Is there a complete gap above band 1 of a centred rectangular lattice with plane group cm?

An atom in the infinite continuum has H = −∇² + V with

V = −cos x cos y − 1.5 cos x sin y + sin 2y.

The coordinates are the phases bᵢ·r of the conventional cell's reciprocal basis, so ∇² = ∂x² + 0.75∂y², with energies in units of ħ²b₁²/2m. Reciprocal vectors G = (h, j) have integer entries with h + j even, and |G|² = h² + 0.75j². Bound Δ = min E₂(k) − max E₁(k), over the whole Brillouin zone of the primitive cell.

Bounds are rounded outwards (lower ones down, upper ones up), and squared distances are rounded up. Percentages and bounds on Δ come from the printed numbers, unless marked “before rounding” or “by slope”.

Term by term V ≥ −(1×1 + 1.5×1 + 1×1) = −3.5, and subdividing the cell proves V ≥ v = −1.72. Treated as separate oscillators (uncertified), the wells give Δ ≈ 0.24.

well at (in units of π) | per primitive cell | V | curvatures κ | quanta √(2κ) | lowest level
(0, 0.62) | 1 | −1.71 | 1.04, 2.80 | 1.44, 2.37 | 0.20
(0, 1.91) | 1 | −1.08 | 0.562, 1.97 | 1.06, 1.98 | 0.44

Symmetry and time reversal leave 1/4 of the zone, a quadrilateral with corners Γ = (0, 0), (0, 1), (7/8, 0) and (1/8, 1), where |k|² ≤ 49/64. Plane waves up to a cutoff give upper bounds. On the rest H(k) ≥ d(G) = (|G| − |k|max)² − 1.72. If every d exceeds 1.1, subtracting Σ V|G⟩⟨G|V/(d − 1.1) over them (Schur) gives a lower matrix, whose levels below 1.1 are lower bounds at every k. Where a coarse search puts the edges, the two matrices give:

G² up to | waves | least d | E₁ at (0, 1) | E₂ at (7/10, 0)
4 | 9 | (√7 − 0.875)² − 1.72 ≈ 1.4 | [−0.490, 0.040] | [−0.439, 0.332]
12 | 23 | (√15.75 − 0.875)² − 1.72 ≈ 7.9 | [−0.0216, −0.0205] | [0.26902, 0.27001]
27 | 47 | (√27.75 − 0.875)² − 1.72 ≈ 17.6 | [−0.021222, −0.021219] | [0.269502, 0.269505]

With 47 waves, the symmetry points and corners show that Δ ≤ 0.273 + 0.022 = 0.295:

k | levels for V = 0 | E₁ | E₂
Γ | 0, 7/4 (×4) | [−0.417, −0.416] | [1.020, 1.021]
(1/2, 1/2) | 7/16 (×2) | [−0.209, −0.208] | [0.287, 0.288]
(0, 1) | 3/4 (×2) | [−0.022, −0.021] | [0.291, 0.292]
(7/8, 0) | 0.77 (×3) | [−0.031, −0.030] | [0.272, 0.273]

In between, use that H(k) − |k|² is affine in k. Cut the domain into six cells and freeze the lowest state of each centre. Its energy is at least E₁ and convex in k, so the corners prove E₁ ≤ 0.118, as the worst cell keeps the better bound that the same test gave on a larger cell, from which it was cut:

corners | top Ritz value there | bound kept from a larger cell
Γ, (0, 1), (1/16, 1/2) | −0.353, 0.168, −0.277 | 0.118 on Γ, (0, 1), (1/8, 1)
Γ, (7/16, 0), (1/2, 1/2) | −0.376, −0.261, −0.073 | –
Γ, (1/2, 1/2), (1/16, 1/2) | −0.373, −0.076, −0.268 | –
(1/16, 1/2), (0, 1), (1/8, 1) | −0.185, 0.041, 0.038 | –
(1/16, 1/2), (1/2, 1/2), (1/8, 1) | −0.214, −0.149, 0.083 | –
(7/16, 0), (7/8, 0), (1/2, 1/2) | −0.199, 0.091, −0.149 | –

For E₂, cut the domain afresh, and in each cell add to the lower matrix a large multiple of the projector on the centre's lowest state. That has rank one, so the least eigenvalue μ is still at most E₂. For any point c, μ − |k − c|² is concave in k, so its least value at the corners bounds the whole cell. With rounded entries this gives E₂ ≥ 0.149:

corners | μ there | c | squared distance to c | least difference
Γ, (0, 1), (1/8, 1) | 0.971, 0.206, 0.186 | (1/8, 1) | 0.766, 0.016, 0 | 0.186
Γ, (7/16, 0), (1/2, 1/2) | 1.014, 0.442, 0.172 | (1/2, 1/2) | 0.438, 0.192, 0 | 0.172
Γ, (1/2, 1/2), (1/16, 1/2) | 1.008, 0.173, 0.629 | (1/2, 1/2) | 0.438, 0, 0.192 | 0.173
(1/16, 1/2), (5/16, 3/4), (1/8, 1) | 0.585, 0.263, 0.210 | (0.16, 0.96) | 0.169, 0.057, 0.003 | 0.206
(1/16, 1/2), (1/2, 1/2), (5/16, 3/4) | 0.590, 0.255, 0.266 | (0.42, 0.61) | 0.137, 0.016, 0.027 | 0.239
(7/16, 0), (7/8, 0), (1/2, 1/2) | 0.402, 0.213, 0.257 | (0.71, 0.22) | 0.111, 0.064, 0.103 | 0.149

Conversely, E₁ ≥ −0.0212216 at (0, 1) and E₂ ≤ 0.2592303 at about (0.775, 0), found by the bisection below, so Δ ≤ 0.2804519. The slack is the distance to that, as a share of its size. Now bisect the worst cell repeatedly, each half keeping its parent's bound if that is better. Here the corner values and distances aren't rounded. For comparison, the last column uses only that √(E + 1.72) has slope at most 1 in k, with at least as many cells.

cells | max E₁ ≤ | min E₂ ≥ | Δ ≥ | slack | time | Δ ≥, by slope
2 + 2 | 0.217 | −0.158 | −0.375 | 234% | 13 ms | −2.576
6 + 6 | 0.118 | 0.152 | 0.034 | 88% | 52 ms | −1.440
24 + 24 | 0.001 | 0.238 | 0.237 | 15% | 0.2 s | −0.448
100 + 100 | −0.0212196 | 0.2592285 | 0.2804481 | 0.0014% | 0.8 s | 0.041

So 0.2804481 ≤ Δ ≤ 0.2804519, and the gap is complete. Before rounding, the cutoff's uncertainty in the two levels behind the upper bound makes up 92% of this interval. Discarding the cells whose bounds rule them out puts the maximum within 0.016 of (0, 1) and the minimum within 0.007 of (0.775, 0), up to symmetry, so the gap is indirect. The symmetry points and corners alone overestimate Δ by at least 0.272 + 0.021 − 0.2805 = 0.0125. The oscillator estimate is about 0.86 times the gap.

The same proof at other depths gives:

V scaled by | max E₁ | min E₂ | Δ
0.25 | [0.607, 0.609] | [0.501, 0.502] | [−0.108, −0.105]
0.5 | [0.420, 0.421] | [0.482, 0.483] | [0.061, 0.063]
0.75 | [0.208, 0.209] | [0.401, 0.402] | [0.192, 0.194]
1 | [−0.0212216, −0.0212196] | [0.2592285, 0.2592303] | [0.2804481, 0.2804519]

The gap opens between 0.25 and 0.5 times this depth.